The lowest band of a two-dimensional electron in a reversing magnetic field

H = −∂²/∂x² + (−i∂/∂y − A(x))² + V(x) acts in the continuum plane. The field B = A′ is 2 for x < 0, 1 for 0 < x < 1, −1 for 1 < x < 2 and 1 for x > 2, and A(0) = 0. V is −0.5 for 0 < x < 1, and otherwise 0. Enclose E, the bottom of the spectrum.

Bounds are rounded outwards (lower ones down, upper ones up), and the least values of G and the parabolas' minima are rounded down. Gaps come from the printed numbers.

Here A = 2x, x, −x + 2 and x − 2 in turn. For ψ = e^(iky)f(x), the potential for f is (A − k)² + V, with lowest level E(k). The commutator of the two velocities gives H ≥ B + V ≥ −1. Keeping some kinetic energy, H ≥ −0.7975∂²/∂x² + 0.45B + V, a potential with steps 0.9, −0.05, −0.45 and 0.45 whose spectrum starts above 0.187.

From above, take f = 4 + 3x − x² on −1 < x < 4, and 0 elsewhere.
x | ∫f² | ∫f′² | ∫Af² | ∫A²f²
−1 to 0 | 181/30 | 49/3 | −97/30 | 284/105
0 to 1 | 811/30 | 13/3 | 913/60 | 1121/105
1 to 2 | 1141/30 | 1/3 | 1141/60 | 1324/105
2 to 4 | 496/15 | 62/3 | 292/15 | 1808/105
The best k is ⟨A⟩ ≈ 0.4845, with energy 0.4000 + 0.4148 − 0.2347 − 0.1298 (the last from V), so E ≤ 0.451.

At k = 0.5, for any continuous F, expanding ∫(f′ + Ff)² ≥ 0 bounds E(k) by the least of G = F′ − F² + (A − 0.5)² + V.
x | F | G | least
below 0 | −1.1 + 1.4x | 0.44 + 1.08x + 2.04x² | 0.297
0 to 0.25 | −1.1 + 1.72x | 0.26 + 2.784x − 1.9584x² | 0.260
0.25 to 0.5 | −0.96 + 1.16x | −0.0116 + 1.2272x − 0.3456x² | 0.273
0.5 to 0.75 | −0.84 + 0.92x | −0.0356 + 0.5456x + 0.1536x² | 0.275
0.75 to 1 | −0.69 + 0.72x | −0.0061 − 0.0064x + 0.4816x² | 0.260
1 to 1.25 | −0.17 + 0.2x | 2.4211 − 2.932x + 0.96x² | 0.256
1.25 to 1.5 | −0.27 + 0.28x | 2.4571 − 2.8488x + 0.9216x² | 0.257
1.5 to 1.75 | −0.27 + 0.28x | 2.4571 − 2.8488x + 0.9216x² | 0.255
1.75 to 2 | −0.2 + 0.24x | 2.45 − 2.904x + 0.9424x² | 0.254
2 to 2.25 | −0.36 + 0.32x | 6.4404 − 4.7696x + 0.8976x² | 0.252
2.25 to 2.5 | −0.81 + 0.52x | 6.1139 − 4.1576x + 0.7296x² | 0.279
2.5 to 2.75 | −1.01 + 0.6x | 5.8299 − 3.788x + 0.64x² | 0.252
2.75 to 3 | −1.12 + 0.64x | 5.6356 − 3.5664x + 0.5904x² | 0.250
above 3 | −1.6 + 0.8x | 4.49 − 2.44x + 0.36x² | 0.355
So E(0.5) ≥ 0.250, against an uncertified estimate of 0.354.

Outside −4 ≤ k ≤ 5, |A − k| ≥ 4 for 0 ≤ x ≤ 2. Any zero of A − k then has 2.5 magnetic lengths of uniform field on each side. Cut out with Neumann ends, that oscillator starts above 0.98|B|, and the potential is higher everywhere else, so E(k) ≥ 0.98. In between, E(k) − k² is a minimum of functions linear in k, so it's concave and lies above its chords. Fine step potentials bound E(k) at each node:
k | E(k) ≥ | parabola below E back to the last node (rounded) | its minimum
−4 | 1.999 | – | –
−2.4 | 1.985 | k² + 6.3913k + 11.5640 | 1.351 at −3.20
−1 | 1.602 | k² + 3.1264k + 3.7284 | 1.284 at −1.56
0.3 | 0.388 | k² − 0.2338k + 0.3682 | 0.354 at 0.12
0.5 | 0.354 | k² − 0.9700k + 0.5890 | 0.353 at 0.49
0.6 | 0.361 | k² − 1.0300k + 0.6190 | 0.353 at 0.52
1 | 0.540 | k² − 1.1525k + 0.6925 | 0.361 at 0.6
1.9 | 0.985 | k² − 2.4056k + 1.9456 | 0.498 at 1.20
3 | 0.999 | k² − 4.8873k + 6.6608 | 0.689 at 2.44
4 | 0.999 | k² − 7.0000k + 12.9990 | 0.749 at 3.50
5 | 0.999 | k² − 9.0000k + 20.9990 | 0.749 at 4.50
The weakest stretch, 0.3 to 0.5, gives E ≥ 0.353.

Finite elements at k = 0.506 give E ≤ 0.354477. Adding nodes where the bound is weakest, with each E(k) bounded to five places:
nodes | weakest k | lower | gap/max abs(B) | seconds
2 | 0.56 | −19 | 9.7 | 0.9
4 | 2.94 | −3.3 | 1.8 | 2
7 | 4.00 | −0.01 | 0.18 | 2
11 | 0.51 | 0.35424 | 1.2e-4 | 4
13 | 0.51 | 0.354411 | 3.3e-5 | 4
With 13 nodes, the parabolas stay above the unrounded upper bound outside [0.46, 0.52], so any minimizing k lies there.

At k = 0.506, ⟨x⟩ ≈ 1.42, ⟨(A − k)²⟩ ≈ 0.182 and E″ ≈ 1.6, and the regions hold 0.04957, 0.30559, 0.37425 and 0.27059 of the state (uncertified). The band dips at least 0.645 below the bulk Landau level 1.